Replacing the long-range repulsion in a 12-dot piece of the triangular lattice by a short-range lower bound

The dots, with one orbital each, lie on a triangular grid:

 1   2       3   4
   5   6   7   8
         9
      10  11
        12

The 18 nearest-neighbour bonds are 1–2, 3–4, 5–6–7–8, 9–10–11–12, 1–5, 2–5, 2–6, 3–7, 3–8, 4–8, 6–9, 7–9, 9–11 and 10–12. The Hamiltonian is H = −t Σ hᵢⱼ + U Σ nᵢ↑nᵢ↓ + Σ Vᵢⱼnᵢnⱼ, where hᵢⱼ = Σσ (c†ᵢσ cⱼσ + h.c.) hops along a bond. Here t = 1 and U = 12, so energies are in units of t. The last sum has each pair of dots once. At r spacings apart, Vᵢⱼ is 3/r rounded to 0.01.

E₀ is the lowest energy of this finite extended Hubbard model with three electrons. How much of the repulsion can a short-range model keep, while staying below it as an operator?

Bounds are rounded outwards (lower ones down, upper ones up), and the uniform repulsion W is rounded down. Errors come from the printed numbers.

Up to one-body terms the repulsion is ½Σᵢⱼ Vᵢⱼnᵢnⱼ, with Vᵢᵢ = U. Its rows for inequivalent dots are:
dot 1: 12.00, 3.00, 1.00, 0.75, 3.00, 1.73, 1.13, 0.83, 1.13, 1.00, 0.83, 0.75
dot 2: 3.00, 12.00, 1.50, 1.00, 3.00, 3.00, 1.73, 1.13, 1.50, 1.13, 1.00, 0.83
dot 6: 1.73, 3.00, 1.73, 1.13, 3.00, 12.00, 3.00, 1.50, 3.00, 1.73, 1.50, 1.13

Put xᵢ = nᵢ − ρᵢ, with ρ = (0.28, 0.29, 0.29, 0.28, 0.29, 0.14, 0.14, 0.29, 0.14, 0.29, 0.29, 0.28) rounded from the symmetry-averaged density of H's numerical ground state, so that Σxᵢ = 0; all eigenvalues below are on such neutral vectors. If V − W is positive semidefinite on them, dropping ½x·(V − W)x can only lower the energy. This is Onsager's argument, and it leaves the repulsion W and a one-body potential. The simpler model's ground state, tried in the full H, also gives an upper bound. A uniform on-site W can be as large as V's least eigenvalue, 7.915. With W = 7.91, the dropped term's mean in H's numerical ground state is spread over V's eigenvectors as follows.

eigenvalue v | ⟨x²⟩ along it | ½(v − 7.91)⟨x²⟩
7.915 (2 modes together) | 0.3948 | 0.001
8.577 | 0.2626 | 0.088
8.760 | 0.2952 | 0.125
9.022 (2 modes together) | 0.5634 | 0.313
9.483 (2 modes together) | 0.4900 | 0.385
11.873 | 0.1571 | 0.311
15.571 (2 modes together) | 0.0438 | 0.168

A small semidefinite program then chooses, for each of three ranges, a W that is positive semidefinite on neutral vectors and makes that mean nearly least, and V − W ⪰ 0 is checked exactly after rounding. The table has one entry of each symmetry class where some W isn't 0.

dot or pair | V | W on-site | W up to one bond | W up to two bonds
1 | 12.00 | 8.26 | 10.70 | 11.12
2 | 12.00 | 8.75 | 10.25 | 10.42
6 | 12.00 | 6.87 | 9.04 | 10.29
1–2 | 3.00 | 0 | 1.64 | 1.91
2–5 | 3.00 | 0 | 1.50 | 1.67
2–6 | 3.00 | 0 | 0.86 | 1.44
6–7 | 3.00 | 0 | 0.73 | 1.42
1–6 | 1.73 | 0 | 0 | 0.48
2–7 | 1.73 | 0 | 0 | 0.26
2–9 | 1.50 | 0 | 0 | 0.20

Each interacting model's energy is certified by Cholesky factorization in every spin sector, in about 0.06 s. The best determinant found gives −4.2825, which is 0.0445 above the last row's upper bound. Errors are measured from that bound, as shares of this correlation energy.

W | largest eigenvalue of V − W | dropped term's mean in H's state | Σ⟨nᵢ↑nᵢ↓⟩ in the simpler model | E₀ ≥ | E₀ ≤ | lower bound's error
none (Hartree) | 15.57 | 10.120 | degenerate | −15.6947 | – | 25545%
uniform on-site | 7.66 | 1.391 | 0.01 | −5.8383 | −4.1068 | 3396%
on-site | 7.17 | 0.958 | 0.02 | −5.5714 | −3.8413 | 2796%
up to one bond | 2.20 | 0.262 | 0.003 | −4.6002 | −4.3142 | 614%
up to two bonds | 1.13 | 0.164 | 0.002 | −4.4929 | −4.3252 | 373%
all of V | 0.00 | 0.000 | 0.002 | −4.3271 | −4.3270 | –

Cutting V off in the fluctuations x, while keeping the one-body potential, isn't safe. Taking U alone or U and the bonds' Vᵢⱼ as W leaves least eigenvalues of −4.09 and −4.05 in V − W, and gives energies of about −1.245 and −4.147, both above E₀.